Is the CCSD density matrix that of any state? CH₃SiH₂⁻ with Si–C at 2.9 Å, (8e, 8o)

The model geometry is Cs, with these bond lengths in Å: Si–C 1.99; C–H1 1.10; C–H2, C–H3 1.10; Si–H4, Si–H5 1.56. Angles: H1–C–Si 115°, H2–C–Si 110°, H4–Si–C 96°. Dihedrals: H1–C–Si–H4 47°, H2–C–Si–H4 168°, H3–C–Si–H4 −74°. From there Si–C is set to 2.9 Å, the pieces moving rigidly. H is the Coulomb Hamiltonian of 8 electrons in the 8 natural orbitals of a ¹A′ CASSCF/cc-pVDZ solution, with 9 inner orbitals (7 a′, 2 a″) kept full. This finite model is defined by its integrals in double precision, and its lower bounds say nothing about the continuum.

Orbitals (Cs labels; main atomic weights):
1 (a′): σ(Si–H); H4/H5 1s 49%, Si 3p 40%
2 (a′): σ(C–H1); H1 1s 44%, C 2p 40%
3 (a″): σ(Si–H); H4/H5 1s 62%, Si 3p 37%
4 (a′): σ(Si–C); C 2p 56%, Si 3p 31%
5 (a′): σ*(Si–C); Si 3p 57%, C 2p 24%
6 (a′): σ*(Si–H); H4/H5 1s 42%, Si 3p 36%
7 (a″): σ*(Si–H); Si 3p 56%, H4/H5 1s 37%
8 (a′): σ*(C–H1); H1 1s 50%, C 2p 33%

The determinant Φ with occupations |22220000⟩ lies at −329.5935 hartree. E is H's lowest singlet eigenvalue, in millihartree (mEh) from there, and −E will be called the correlation energy. Which positivity conditions do the CCSD moments break, and does that take the CCSD energy below E?

Energy bounds are rounded outwards (lower ones down, upper ones up), and the Hartree–Fock, MP2, CCSD and CCSD(T) energies towards E. The bounds' gaps, and the percentages that follow, come from the printed numbers.

⟨H⟩ is linear in the one- and two-electron density matrices (the moments), so its minimum under conditions that every state obeys is a lower bound, here certified in interval arithmetic. The minimizing moments are called the optimum. With annihilators a, occupations n = a†a and their total N, ⟨B†B⟩ ≥ 0 for any linear combination B of monomials aa (D), a†a† (Q) or a†a (G). For aaa (T1) or a†aa (T2), the three-electron terms cancel in ⟨B†B + BB†⟩ ≥ 0. The moments are spin-invariant, and obey the sum rules ⟨X(N − 8)⟩ = ⟨XS_z⟩ = 0 for X = 1 or a†a.

Full CI (924 ¹A′ functions) gives a state Ψ with the leading weights |22220000⟩ 0.921, |22202000⟩ 0.044, |12120110⟩ 0.0085, |20220002⟩ 0.0071, |22020020⟩ 0.0039, |21211001⟩ 0.0032. Ψ proves E ≤ −78.931 and is numerically exact, so a lower bound's gap to that is its own slack. MP2, CCSD (iterated from the CISD amplitudes) and CCSD(T) are floating-point values for the same H, on the restricted Hartree–Fock solution that Φ relaxes to. Its HOMO–LUMO gap is 0.52 hartree. In mEh from Φ, it lies at −0.372, MP2 at −51.829, CCSD at −78.735 and CCSD(T) at −78.830.

The CCSD moments are symmetrized matrix elements between its left (Λ) and right states. They obey the sum rules and give its energy, but since the two states differ, squares need not be positive. Like the optima, they are uncertified. In this selection, n with no arrow counts both spins, and S is an orbital's spin.
rounded mean of | Ψ | CCSD | DQG+T1+T2 | DQG
n₁ | 1.980 | 1.980 | 1.980 | 1.978
n₂ | 1.979 | 1.979 | 1.978 | 1.976
n₃ | 1.975 | 1.975 | 1.975 | 1.975
n₄ | 1.905 | 1.906 | 1.905 | 1.901
n₅ | 0.095 | 0.095 | 0.095 | 0.100
n₆ | 0.023 | 0.023 | 0.023 | 0.023
n₇ | 0.022 | 0.022 | 0.022 | 0.024
n₈ | 0.021 | 0.021 | 0.021 | 0.023
a†₅↑a†₅↓a₄↓a₄↑ | −0.207 | −0.206 | −0.207 | −0.211
a†₈↑a†₈↓a₂↓a₂↑ | −0.087 | −0.087 | −0.087 | −0.091
a†₇↑a†₇↓a₃↓a₃↑ | −0.064 | −0.064 | −0.064 | −0.077
S₆·S₇ | −0.007 | −0.007 | −0.007 | −0.004
S₁·S₃ | −0.007 | −0.007 | −0.007 | −0.004

An eigenvalue is the least value of a condition's mean square over B with coefficients of norm 1. For the CCSD moments:
condition | eigenvalue | its operator B
D | −0.00008 | 0.69 a₅↓a₅↑ − 0.30 a₆↓a₅↑ + 0.30 a₆↑a₅↓ − 0.30 a₈↓a₈↑ − 0.30 a₈↓a₅↑ + …
Q | −0.00008 | 0.71 a†₄↑a†₄↓ − 0.55 a†₂↑a†₂↓ + 0.21 a†₁↑a†₄↓ − 0.21 a†₁↓a†₄↑ − 0.15 a†₁↑a†₁↓ + …
G | −0.00012 | 0.55 a†₂↑a₈↑ + 0.55 a†₂↓a₈↓ − 0.35 a†₄↑a₅↑ − 0.35 a†₄↓a₅↓ + 0.16 a†₃↑a₇↑ + …
T1 | above −10⁻⁵ | –
T2 | −0.00024 | 0.41 n₅↑a₄↑ + 0.41 n₅↓a₄↑ − 0.32 n₄↓a₄↑ + 0.32 n₅↓a₅↑ − 0.24 a†₄↓a₅↓a₅↑ + …

CCSD violates D, for example on orbitals 1 [σ(Si–H)], 2 [σ(C–H1)], 4 [σ(Si–C)], 5 [σ*(Si–C)] and 8 [σ*(C–H1)]. Take B₁ = a₄↑a₁↑, B₂ = a₄↑a₂↑ and B₃ = a₈↑a₅↑.
rounded mean of | Ψ | CCSD
B₁†B₁ = n₁↑n₄↑ | 0.943007 | 0.942908
B₂†B₂ = n₂↑n₄↑ | 0.942650 | 0.942600
B₃†B₃ = n₅↑n₈↑ | 0.000919 | 0.000361
B₁†B₂ = n₄↑a†₁↑a₂↑ | 0.000104 | 0.000114
B₁†B₃ = a†₁↑a†₄↑a₈↑a₅↑ | 0.004770 | 0.004635
B₂†B₃ = a†₂↑a†₄↑a₈↑a₅↑ | 0.018545 | 0.018058
For B = B₁ + 3B₂ − 152B₃, the last column gives ⟨B†B⟩ = 0.942908 + 9×0.942600 + 23104×0.000361 + 6×0.000114 − 304×0.004635 − 912×0.018058 = −0.110400, against 12.296937 in Ψ.

CCSD violates Q, for example on orbitals 2 [σ(C–H1)], 4 [σ(Si–C)], 5 [σ*(Si–C)] and 8 [σ*(C–H1)]. Take B₁ = a†₅↑a†₈↑ and B₂ = a†₂↑a†₄↑.
rounded mean of | Ψ | CCSD
B₁†B₁ = (1−n₅↑)(1−n₈↑) = 1 − n₅↑ − n₈↑ + n₅↑n₈↑ | 0.942521 | 0.942481
B₂†B₂ = (1−n₂↑)(1−n₄↑) = 1 − n₂↑ − n₄↑ + n₂↑n₄↑ | 0.000894 | 0.000340
B₁†B₂ = a₈↑a₅↑a†₂↑a†₄↑ = a†₂↑a†₄↑a₈↑a₅↑ | 0.018545 | 0.018058
In the last column the cross term's size exceeds the Cauchy–Schwarz limit √(0.942481×0.000340) = 0.017901. For B = B₁ − 49B₂, ⟨B†B⟩ = 0.942481 + 2401×0.000340 − 98×0.018058 = −0.010863, against 1.271605 in Ψ.

The lower bounds L are:
conditions | L | gap over −E | seconds
DQ | −426.108 | 440% | 0.3
DQG | −82.630 | 4.7% | 0.5
DQG+T1 | −79.532 | 0.76% | 1.0
DQG+T1+T2 | −78.988 | 0.072% | 6.7
Each comes with an identity ⟨H⟩ − L = a sum of squares, which holds for any moments that obey the sum rules. Split by condition, the certificates found give, in mEh:
certificate | moments | D | Q | G | T1 | T2 | rounding | ⟨H⟩ − L
DQ | Ψ | 163.993 | 183.183 | – | – | – | 0.001 | 347.177
DQ | CCSD | 164.205 | 183.168 | – | – | – | 0.000 | 347.373
DQG | Ψ | 0.340 | 0.495 | 2.863 | – | – | 0.001 | 3.699
DQG | CCSD | 0.343 | 0.491 | 3.060 | – | – | 0.001 | 3.895
DQG+T1 | Ψ | 0.008 | 0.041 | 0.290 | 0.261 | – | 0.001 | 0.601
DQG+T1 | CCSD | 0.006 | 0.000 | 0.498 | 0.293 | – | 0.000 | 0.797
DQG+T1+T2 | Ψ | 0.001 | 0.001 | 0.030 | 0.002 | 0.023 | 0.000 | 0.057
DQG+T1+T2 | CCSD | 0.004 | 0.002 | 0.094 | 0.004 | 0.149 | 0.000 | 0.253

CCSD is at least 0.196 mEh above E (about 0.25% of −E), although no state has its moments. CCSD(T) is at least 0.101 mEh above E (about 0.13% of −E). MP2 is at least 27.102 mEh above E (about 34% of −E).